A renormalized lower bound for a spin-½ chain with XZ and YY terms

Each site n ∈ ℤ has a spin ½, with Pauli matrices Xₙ, Yₙ, Zₙ, and

H = Σₙ [−XₙZₙ₊₁ − 0.5 YₙYₙ₊₁].

Bound the ground-state energy per site, e, by consistent marginals that a matrix-product tensor compresses.

Bounds are rounded outwards (lower ones down, upper ones up). Gaps come from the printed numbers.

Take the matrix-product state with A(↑) = [[8, −2], [2, 0]] and A(↓) = [[3, 5], [−5, 0]]. On the entries 11, 12, 22 of a symmetric M, its transfer map M → ΣAMAᵀ is [[73, −2, 29], [1, −29, 0], [29, 0, 0]], with leading eigenvalue 83.10. Contracting with the left and right fixed points [[0.741, −0.007], [−0.007, 0.259]] and [[0.741, 0.007], [0.007, 0.259]] (shown rounded) gives ⟨XₙZₙ₊₁⟩ = 0.57980 and ⟨YₙYₙ₊₁⟩ = 0.54636, so e ≤ −0.8529. Bond dimension χ = 48 gives e ≤ −0.8883. The best product state found has −0.5000, which puts the correlation energy at about 0.3883. Gaps to −0.8883, in brackets below, are fractions of that.

Minimizing the energy over density matrices of a window whose left and right marginals agree gives e ≥ −1.50001 on 2 sites (158%), −1.00001 on 3 (29%), −1.00001 on 4 (29%), −0.935 on 5 (12%), −0.935 on 6 (12%) and −0.914 on 7 (6.6%), the last in 2 s.

Beyond six sites, keep only ω = (1⊗W⊗1)ρ(1⊗W⊗1)ᵀ, of side 4χ², where W sends the inner spins to the product of their matrices: ↑↑ → [[60, −16], [16, −4]], ↑↓ → [[34, 40], [6, 10]], ↓↑ → [[34, −6], [−40, 10]], ↓↓ → [[−16, 15], [−15, −25]], and so on. If R and L multiply in one more spin's matrix on the right and on the left, the next length's ω′ ⪰ 0 has tr_right ω′ = (1⊗R)ω(1⊗R)ᵀ and tr_left ω′ = (L⊗1)ω(L⊗1)ᵀ. The true state meets all these conditions whatever the tensor, so each entry below is a lower bound on e. A column ends when it stalls, closes the gap or reaches a preset length.

sites | side of ρ | the tensor above | a χ = 3 tensor with energy −0.8785 | a χ = 4 tensor with energy −0.8841
8 | 256 | −0.914 (6.6%), 0.3 s | −0.914 (6.6%), 0.6 s | −0.914 (6.6%), 4 s
12 | 4096 | −0.907 (4.8%), 0.4 s | −0.900 (3.0%), 2 s | −0.900 (3.0%), 18 s
16 | 65536 | −0.907 (4.8%), 0.5 s | −0.8961 (2.0%), 3 s | −0.8946 (1.6%), 27 s
24 | 2²⁴ | −0.907 (4.8%), 0.8 s | −0.8947 (1.6%), 5 s | −0.8919 (0.93%), 51 s
32 | 2³² | not run | −0.8945 (1.6%), 8 s | not run

Compression leaves a gap of 0.0036 at best in this table, 7.1 times smaller than the 0.0257 of seven full sites. A random χ = 2 tensor gives −0.920 (8.2%) on 12 sites. Altogether −0.8919 ≤ e ≤ −0.8883. The lower bound comes from the table's entry for 24 sites and χ = 4, and the upper from the state with χ = 48, by separate certificates that are not printed.

uncertified mean | optimum on 24 sites, χ = 4 | a trial state of large χ
XₙZₙ₊₁ | 0.5948 | 0.5921
YₙYₙ₊₁ | 0.5941 | 0.5924